Effective mass along ∇x from the ground state's density, in a centred rectangular lattice with plane group cm

In the infinite continuum, H = −∇² + (∇²√ρ)/√ρ has ground state √ρ, where

ρ = 1 − 0.35 C₁ − 0.25 C₂ + 0.35 C₃
C₁ = cos x cos y
C₂ = cos x sin y
C₃ = cos 2y

The coordinates are the phases of the reciprocal basis vectors, in which ∇² = ∂x² + 2∂y². For small k along ∇x the lowest band is φ|k|². Bound φ = m/m*, which is also a mean-field condensate's superfluid fraction at this density.

Bounds are rounded outwards (lower ones down, upper ones up). Percentages come from the printed numbers.

For periodic u, the state √ρ exp(iκ(x + u)) has energy κ²J, where J = ⟨ρ|∇(x + u)|²⟩ is a mean over the cell. The best u is exact to order κ², so φ = min J. Subdividing the cell proves 0.36 ≤ ρ ≤ 1.72, so φ ≥ 0.36. By Cauchy–Schwarz, any conserved current also gives a lower bound. A uniform one gives φ ≥ 1/⟨1/ρ⟩ ≥ 0.88, and straight streamlines (Leggett) the mean of each line's harmonic mean, φ ≥ 0.95. At fixed x, ρ averages to 1, so no u(x) improves on φ ≤ 1.

Any u has a residual r = ∇·ρ∇(x + u), and correcting it would lower J by exactly ⟨r (−∇·ρ∇)⁻¹ r⟩. Replacing ρ there by its extremes puts the minimum between J − R/0.36 and J − R/1.72, where R = ⟨r (−∇²)⁻¹ r⟩. These seven waves are needed, with −∇²f = tf:

wave | t | mean square
f₁ = sin x sin y | 3 | 1/4
f₂ = sin x cos y | 3 | 1/4
f₃ = sin 2x | 4 | 1/2
f₄ = sin 2x sin 2y | 12 | 1/4
f₅ = sin 2x cos 2y | 12 | 1/4
f₆ = sin x sin 3y | 19 | 1/4
f₇ = sin x cos 3y | 19 | 1/4

∇x·∇C₁ = −f₂, ∇x·∇C₂ = −f₁ and ∇x·∇C₃ = 0. So u = 0 has r = 0.25 f₁ + 0.35 f₂ and R = 0.25²×(1/4)/3 + 0.35²×(1/4)/3 ≈ 0.01542, giving 0.957 ≤ φ ≤ 0.992. Next vary u in f₁ and f₂.

−∇·(C₁∇f₁) = (3/2) f₄
−∇·(C₂∇f₁) = (1/2) f₃ − (3/2) f₅
−∇·(C₃∇f₁) = (1/2) f₁ + (7/2) f₆
−∇·(C₁∇f₂) = (1/2) f₃ + (3/2) f₅
−∇·(C₂∇f₂) = (3/2) f₄
−∇·(C₃∇f₂) = −(1/2) f₂ + (7/2) f₇

With coefficients c₁ and c₂, J = 1 − 0.125 c₁ − 0.175 c₂ + 0.79375 c₁² + 0.70625 c₂². Near its minimum, u = 0.08 f₁ + 0.12 f₂ has J ≈ 0.98425 and
r = −0.004 f₁ + 0.011 f₂ + 0.031 f₃ + 0.087 f₄ + 0.033 f₅ − 0.098 f₆ − 0.147 f₇.
Then R ≈ 0.000723 (its largest parts being 39% from f₇, 22% from f₄ and 17% from f₆), so 0.9822 ≤ φ ≤ 0.9839. The best u has the symmetry of ∇x·∇ρ, and all such waves up to a cutoff give:

symmetrized waves in u | J ≤ | φ ≥ | φ ≤ | width/(1 − φ) | time
2 with t ≤ 3 | 0.9843 | 0.9821 | 0.9839 | 11% | 0.8 ms
5 with t ≤ 11 | 0.9842 | 0.9824 | 0.9838 | 8.5% | 0.6 ms
12 with t ≤ 24 | 0.983479 | 0.983374 | 0.983457 | 0.50% | 0.7 ms
29 with t ≤ 51 | 0.9834384 | 0.9834307 | 0.9834368 | 0.037% | 0.7 ms
65 with t ≤ 123 | 0.98343529 | 0.98343492 | 0.98343522 | 0.0018% | 5 ms

So 1.01684379 ≤ m*/m ≤ 1.01684411. Second order in ρ − 1 gives 1 − 0.01542, which is provably too high, by about 6.9% of 1 − φ. Along ∇y, φ lies in [0.9025, 0.9026], so that direction is heavier.

Changing the modulation gives:

ρ | second order | certified φ
1 − 0.175 C₁ − 0.125 C₂ + 0.175 C₃ | 0.9961 | [0.9960, 0.9961]
1 − 0.25 C₂ + 0.35 C₃ | 0.9948 | [0.9948, 0.9949]
1 − 0.35 C₁ + 0.35 C₃ | 0.9898 | [0.9887, 0.9888]
1 − 0.35 C₁ − 0.25 C₂ | 0.9846 | [0.9842, 0.9843]